Weighted clusters for the SU(3) Heisenberg model on the pendant-spin tungsten carbide net, J = (1, 1)

SU(3) spins, each with three colours, sit on the infinite tungsten carbide net with one extra site hanging from every site. Its 3D cell has four sites (A1, A2, B1, B2), and A2(−1,0,0) is A2 shifted by (−1,0,0) cells. Each cell's eight bonds form two symmetry classes:
class 1, J₁ = 1: A1–A2, A1–A2(−1,0,0), A1–A2(0,1,0), A1–A2(0,0,1), A1–A2(−1,0,1), A1–A2(0,1,1) (making a connected net)
class 2, J₂ = 1: A1–B1, A2–B2 (to the pendant sites, making dimers)
H = Σ J Pᵢⱼ counts each bond once. Pᵢⱼ swaps two sites' colours. Bound the ground-state energy per site, e.

Bounds are rounded outwards (lower ones down, upper ones up), and a tiny safety margin can shift even round values. Gaps and percentages come from the printed numbers.

Let p₁, p₂ be the means of ⟨P⟩ over each class. Then e = 1.5 p₁ + 0.5 p₂. The contents of Young diagrams with at most three rows show p₂ ≥ −1 on a bond and 6p₁ + p₂ ≥ −2 on a seven-arm star (A1, A2, B1, A2(−1,0,0), A2(0,1,0), A2(0,0,1), A2(−1,0,1), A2(0,1,1)). Multiplying by 0.25 and 0.25 and summing gives e ≥ −0.7500.

Any state bounds e from above. These repeat a unit along the given cell vectors, perhaps with commuting or disjoint gates on top, so that interval arithmetic can evaluate them on the infinite lattice.
optimized unit | repeated by | e ≤
four unentangled spins | (1,0,0) (0,1,0) (0,0,1) | 10⁻⁶
two 10-site clusters | (2,2,−1) (1,0,1) (0,1,1) | −0.4201
two 10-site clusters joined by four 3-site gates | (2,2,−1) (1,0,1) (0,1,1) | −0.4517

For Anderson's cluster bound, spread one cell's total couplings, 6 for p₁ and 2 for p₂, over the matching terms in a cluster, to make an operator W. Averaged over its symmetry copies, ⟨W⟩ = 4e in the ground state, so e ≥ λ/4 for its lowest eigenvalue λ. The weights can be tuned, and other terms added with weights that cancel over equivalent places, since neither changes that average. These are five of 32 clusters tried with tuned weights, each the best trade-off of bound and simplicity in its size range, except III, picked as a weaker contrast:
I, a class-2 bond with three of its six neighbours: A1, B1, A2, A2(−1,0,0), A2(0,1,0)
II, A1 with six of its seven neighbours: A1, A2(−1,0,0), A2(0,1,0), A2(−1,0,1), A2(0,1,1), A2(0,0,1), B1
III, a class-1 square with three of its 19 neighbours: A1, A2, A1(1,0,0), A2(0,0,1), A1(0,−1,0), B2, B2(0,0,1)
IV, A1 with its seven neighbours: A1, B1, A2, A2(−1,0,0), A2(0,1,0), A2(0,0,1), A2(−1,0,1), A2(0,1,1)
V, A1 with its seven neighbours and two further sites: A1, B1, A2, A2(−1,0,0), A2(0,1,0), A2(0,0,1), A2(−1,0,1), A2(0,1,1), A1(0,0,1), A1(0,0,−1)

The table has certified lower bounds on e, with the number of free weights in brackets. The gap is from a row's best bound to the best trial state's energy, relative to 1.1184, that state's depth below the infinite-temperature energy 2/3.
cluster | sites | bonds by class | equal weights | tuned weights | added pair terms | added three-site terms | gap | seconds
I | 5 | 3+1 | −1.0001 | none free | none free | none free | 49% | <0.1
II | 7 | 5+1 | −0.8001 | −0.8001 (2) | −0.8001 (7) | −0.8001 (18) | 31% | 0.2
III | 7 | 6+2 | −1.0001 | none free | none free | none free | 49% | <0.1
IV | 8 | 6+1 | −0.7501 | none free | none free | none free | 27% | <0.1
V | 10 | 12+1 | −1.0072 | −0.7501 (1) | −0.7202 (2) | not run | 24% | 1
On V, tuned weights close 46% of the gap from −1.0072 and added pair terms 5.4%.

Number the sites of IV from 1 to 8. Equal weights put 1 for p₁ on 1–3, 1–4, 1–5, 1–6, 1–7, 1–8; 2 for p₂ on 1–2. For the Young diagrams [6,1,1], [5,2,1], [4,3,1], [4,2,2], [3,3,2], W's lowest levels are −3.0000, −2.7321, −2.5616, −2.0000, −1.7321, and no other sector goes below the least of them. Interval Cholesky factorization proves W ≥ −3.0001, so e ≥ −0.7501.

The best lower bound is the table's entry for V with added pair terms, whose certificate isn't printed. So −0.7202 ≤ e ≤ −0.4517, which is 0.4517 to 0.7202 below the unentangled state's 0.
uncertified mean | optimum of cluster V | best trial state | difference × coefficient in e
p₁ | −0.1737 | −0.0351 | 0.2079
p₂ | −0.9191 | −0.7983 | 0.0604
The last column adds up to 0.2683, which differs from cluster V's gap of 0.2685 owing to rounding.

Reusing cluster IV, without added terms, at other values of J₂ gives these bounds, beside its uncertified means:
J₂ | e ≥ | p₁ | p₂
0.25 | −0.4911 | −0.33 | 0.00
0.5 | −0.5001 | −0.28 | −0.29
0.75 | −0.6251 | −0.17 | −1.00
1.25 | −0.8751 | −0.17 | −1.00
1.5 | −1.0001 | −0.17 | −1.00
2 | −1.2501 | −0.17 | −1.00
Used as a trial state at another J₂, the original ground state has energy e + (0.5 p₂)(J₂ − 1), which can't be below that row's bound. Since e ≤ −0.4517, J₂ = 0.25 gives p₂ ≤ (−0.4911 + 0.4517)/(−0.375) ≤ 0.106.